Lattice gas on a chain with the infinite-range repulsion 36/r², altered at short range

Each site of an infinite chain holds at most one classical particle, and every pair at distance r costs V(r) = 36/r², except that V(1) = 4 and V(4) = 4. Bound the least energy per site, E₀, over all configurations of density θ = 3/11, 2/7, 6/11 or 3/5.

Bounds, including those on the terms of a sum, are rounded outwards (lower ones down, upper ones up) after allowing for numerical error, so even a round value can move by one in the last place. Gaps come from the printed bounds.

Number the particles along the chain. The distance from one to its k-th successor is an integer with mean k/θ. If a potential U is convex, Jensen's inequality says that it costs least when that distance takes only the two nearest integers. Summing over k gives Hubbard's lower bound.

Here V = 4, 9, 4, 4, 36/25, 1, … is not convex, as its second difference is −10 at r = 2 and −64/25 at r = 4. The greatest convex U below V differs from it in U(2) = 84/25, U(3) = 68/25 and U(4) = 52/25.

Another bound treats distances below R exactly, by a linear program over the frequencies of R-site windows. The positive tail can be dropped, or kept as a convex potential by extending it linearly inwards. For R = 5 the extension is 16/5, 69/25, 58/25 and 47/25 at r = 1, 2, 3 and 4, which leaves 4/5, 156/25, 42/25 and 53/25 for the windows. Hubbard's bound on the convex part is then added to theirs.

At θ = 3/11, k = 1 to 3 cost at least (U(3) + 2U(4))/3 ≥ 2.29333, (2U(7) + U(8))/3 ≥ 0.67729 and U(11) ≥ 0.29752 per particle. Each further 3 in k adds 11 to the distances, and all those terms add at least 0.76085. The sum, times θ, gives E₀ ≥ 1.0988. The most even pattern, 10010001000 repeated, has E ≤ 1.5643. Repeating 11000010000 does better, with E ≤ 1.1325. So Hubbard's bound leaves a gap of 3.0% of that energy. The table gives the lower bounds from windows, with their gaps.

R | tail dropped | tail kept
5 | 0.3636 (68%) | 1.0988 (3.0%)
6 | 0.5090 (55%) | 1.0988 (3.0%)
8 | 0.8006 (29%) | 1.1255 (0.62%)
10 | 0.8072 (29%) | 1.1286 (0.34%)

So 1.1286 ≤ E₀ ≤ 1.1325.

At θ = 2/7, k = 1 to 2 cost at least (U(3) + U(4))/2 = 2.4 and U(7) ≥ 0.7346 per particle. Each further 2 in k adds 7 to the distances, and all those terms add at least 1.1632. The sum, times θ, gives E₀ ≥ 1.2279. The most even pattern, 1001000 repeated, has E ≤ 1.6852. Domains that repeat 11000010000 on 11/28 and 11000011000010000 on 17/28 of the chain do better, with E ≤ 1.2702. So Hubbard's bound leaves a gap of 3.3%.

R | tail dropped | tail kept
5 | 0.4285 (66%) | 1.2279 (3.3%)
6 | 0.5714 (55%) | 1.2279 (3.3%)
8 | 0.9199 (28%) | 1.2565 (1.1%)
10 | 0.9262 (27%) | 1.2647 (0.43%)

So 1.2647 ≤ E₀ ≤ 1.2702.

At θ = 6/11, k = 1 to 6 cost at least (U(1) + 5U(2))/6 ≥ 3.46666, (U(3) + 2U(4))/3 ≥ 2.29333, (U(5) + U(6))/2 = 1.22, (2U(7) + U(8))/3 ≥ 0.67729, (5U(9) + U(10))/6 ≥ 0.43037 and U(11) ≥ 0.29752 per particle. Each further 6 in k adds 11 to the distances, and all those terms add at least 1.64665. The sum, times θ, gives E₀ ≥ 5.4719. The most even pattern, 11010101010 repeated, has E ≤ 8.9665. Repeating 11100111000 does better, with E ≤ 7.1848. So Hubbard's bound leaves a gap of 24%.

R | tail dropped | tail kept
5 | 4.5454 (37%) | 7.1373 (0.66%)
6 | 5.1636 (28%) | 7.1373 (0.66%)
8 | 5.6892 (21%) | 7.1690 (0.22%)
10 | 5.9868 (17%) | 7.1782 (0.092%)

So 7.1782 ≤ E₀ ≤ 7.1848.

At θ = 3/5, k = 1 to 3 cost at least (U(1) + 2U(2))/3 ≥ 3.57333, (2U(3) + U(4))/3 ≥ 2.50666 and U(5) = 1.44 per particle. Each further 3 in k adds 5 to the distances, and all those terms add at least 3.69923. The sum, times θ, gives E₀ ≥ 6.7315. The most even pattern, 11010 repeated, has E ≤ 9.8836. Repeating 11100 does better, with E ≤ 8.9183. So Hubbard's bound leaves a gap of 25%.

R | tail dropped | tail kept
5 | 5.8000 (35%) | 8.8835 (0.39%)
6 | 6.6039 (26%) | 8.8835 (0.39%)
8 | 7.2109 (19%) | 8.9129 (0.061%)
10 | 7.5012 (16%) | 8.9129 (0.061%)

So 8.9129 ≤ E₀ ≤ 8.9183.

The linear programs took 0.6 s.